Is there a complete gap above band 1 of an oblique lattice with plane group p2?

An atom in the infinite continuum has H = −∇² + V with

V = 0.8 cos y + cos(x − y).

The coordinates are the phases bᵢ·r of the cell's reciprocal basis, so ∇² = ∂x² + 0.5∂x∂y + 1.5∂y², with energies in units of ħ²b₁²/2m. Reciprocal vectors G = (h, j) have integer entries, and |G|² = h² + 0.5hj + 1.5j². Bound Δ = min E₂(k) − max E₁(k), over the whole Brillouin zone of the primitive cell. Γ is the point k = 0.

Bounds are rounded outwards (lower ones down, upper ones up), and squared distances are rounded up. Percentages and bounds on Δ come from the printed numbers, unless marked “before rounding” or “by slope”.

Term by term, V ≥ v = −(0.8×1 + 1×1) = −1.8. Treated as separate oscillators (uncertified), the wells give Δ ≈ 0.91.

well at (in units of π) | per primitive cell | V | curvatures κ | quanta √(2κ) | lowest level
(0, 1) | 1 | −1.80 | 0.413, 2.79 | 0.909, 2.36 | −0.17

Symmetry and time reversal leave 1/2 of the zone, a polygon with corners (3/23, −12/23), (−3/23, 12/23), (14/23, −10/23), (9/23, 10/23) and (9/23, −13/23), where |k|² ≤ 12/23. Plane waves up to a cutoff give upper bounds. On the rest H(k) ≥ d(G) = (|G| − |k|max)² − 1.8. If every d exceeds 0.6, subtracting Σ V|G⟩⟨G|V/(d − 0.6) over them (Schur) gives a lower matrix, whose levels below 0.6 are lower bounds at every k. Where a coarse search puts the edges, the two matrices give:

G² up to | waves | least d | E₁ at about (0.565, −0.461) | E₂ at (1/2, 0)
4.5 | 13 | (√6 − 0.722)² − 1.8 ≈ 1.2 | [−0.734, −0.278] | [−0.017, 0.061]
9 | 27 | (√12 − 0.722)² − 1.8 ≈ 5.7 | [−0.3446, −0.3425] | [0.05416, 0.05505]
18 | 51 | (√19.5 − 0.722)² − 1.8 ≈ 11.8 | [−0.343848, −0.343842] | [0.054588, 0.054590]

With 51 waves, the symmetry points and corners show that Δ ≤ 0.055 + 0.344 = 0.399:

k | levels for V = 0 | E₁ | E₂
Γ | 0, 1 (×2) | [−0.450, −0.449] | [0.490, 0.491]
(1/2, 0) | 1/4 (×2) | [−0.365, −0.364] | [0.054, 0.055]
(0, 1/2) | 3/8 (×2) | [−0.373, −0.372] | [0.286, 0.287]
(1/2, −1/2) | 1/2 (×2) | [−0.344, −0.343] | [0.281, 0.282]
(3/23, −12/23) | 9/23 (×2) | [−0.367, −0.366] | [0.278, 0.279]
(14/23, −10/23) | 12/23 (×3) | [−0.345, −0.344] | [0.243, 0.244]

In between, use that H(k) − |k|² is affine in k. Cut the domain into six cells and freeze the lowest state of each centre. Its energy is at least E₁ and convex in k, so the corners prove E₁ ≤ −0.059:

corners | top Ritz value there
(0, 0), (−3/23, 12/23), (9/23, 10/23) | −0.295, −0.287, −0.191
(3/23, −12/23), (0, 0), (6/23, −1/23) | −0.204, −0.411, −0.382
(3/23, −12/23), (14/23, −10/23), (6/23, −1/23) | −0.264, −0.237, −0.307
(3/23, −12/23), (14/23, −10/23), (9/23, −13/23) | −0.299, −0.268, −0.337
(6/23, −1/23), (0, 0), (9/23, 10/23) | −0.382, −0.395, −0.108
(6/23, −1/23), (14/23, −10/23), (9/23, 10/23) | −0.373, −0.097, −0.059

For E₂, cut the domain afresh, and in each cell add to the lower matrix a large multiple of the projector on the centre's lowest state. That has rank one, so the least eigenvalue μ is still at most E₂. For any point c, μ − |k − c|² is concave in k, so its least value at the corners bounds the whole cell. With rounded entries this gives E₂ ≥ −0.071:

corners | μ there | c | squared distance to c | least difference
(0, 0), (−3/23, 12/23), (9/23, 10/23) | 0.437, 0.276, 0.108 | (0.3, 0.37) | 0.351, 0.188, 0.018 | 0.086
(3/23, −12/23), (0, 0), (6/23, −1/23) | 0.215, 0.490, 0.204 | (0.2, −0.28) | 0.101, 0.130, 0.095 | 0.109
(3/23, −12/23), (14/23, −10/23), (6/23, −1/23) | 0.198, 0.177, 0.216 | (0.32, −0.34) | 0.103, 0.084, 0.127 | 0.089
(3/23, −12/23), (14/23, −10/23), (9/23, −13/23) | 0.226, 0.180, 0.243 | (0.41, −0.47) | 0.090, 0.045, 0.015 | 0.135
(6/23, −1/23), (0, 0), (9/23, 10/23) | 0.215, 0.447, 0.090 | (0.35, 0.27) | 0.170, 0.280, 0.046 | 0.044
(6/23, −1/23), (14/23, −10/23), (9/23, 10/23) | 0.177, 0.240, 0.175 | (0.49, 0.03) | 0.070, 0.311, 0.236 | −0.071

Conversely, E₁ ≥ −0.343394 at about (0.570, −0.421), found by the bisection below, and E₂ ≤ 0.054590 at (1/2, 0), so Δ ≤ 0.397984. The slack is the distance to that, as a share of its size. Now bisect the worst cell repeatedly, each half keeping its parent's bound if that is better. Here the corner values and distances aren't rounded. For comparison, the last column uses only that √(E + 1.8) has slope at most 1 in k, with at least as many cells.

cells | max E₁ ≤ | min E₂ ≥ | Δ ≥ | slack | time | Δ ≥, by slope
3 + 3 | 0.149 | −0.294 | −0.443 | 211% | 15 ms | −3.570
6 + 6 | −0.059 | −0.065 | −0.006 | 102% | 41 ms | −2.348
24 + 24 | −0.281 | 0.050 | 0.331 | 17% | 0.2 s | −0.591
100 + 100 | −0.3411 | 0.0545 | 0.3956 | 0.60% | 0.8 s | 0.017
400 + 100 | −0.343380 | 0.054588 | 0.397968 | 0.0040% | 1.9 s | 0.258

So 0.397968 ≤ Δ ≤ 0.397984, and the gap is complete. Before rounding, the cutoff's uncertainty in the two levels behind the upper bound makes up 38% of this interval. Discarding the cells whose bounds rule them out puts the maximum within 0.048 of (0.57, −0.421) and the minimum within 0.0021 of (1/2, 0), up to symmetry, so the gap is indirect. The oscillator estimate is about 2.3 times the gap.

The same proof at other depths gives:

V scaled by | max E₁ | min E₂ | Δ
0.25 | [0.345, 0.346] | [0.238, 0.239] | [−0.108, −0.106]
0.5 | [0.138, 0.139] | [0.202, 0.203] | [0.063, 0.065]
0.75 | [−0.093, −0.092] | [0.141, 0.142] | [0.233, 0.235]
1 | [−0.343394, −0.343380] | [0.054588, 0.054590] | [0.397968, 0.397984]

The gap opens between 0.25 and 0.5 times this depth.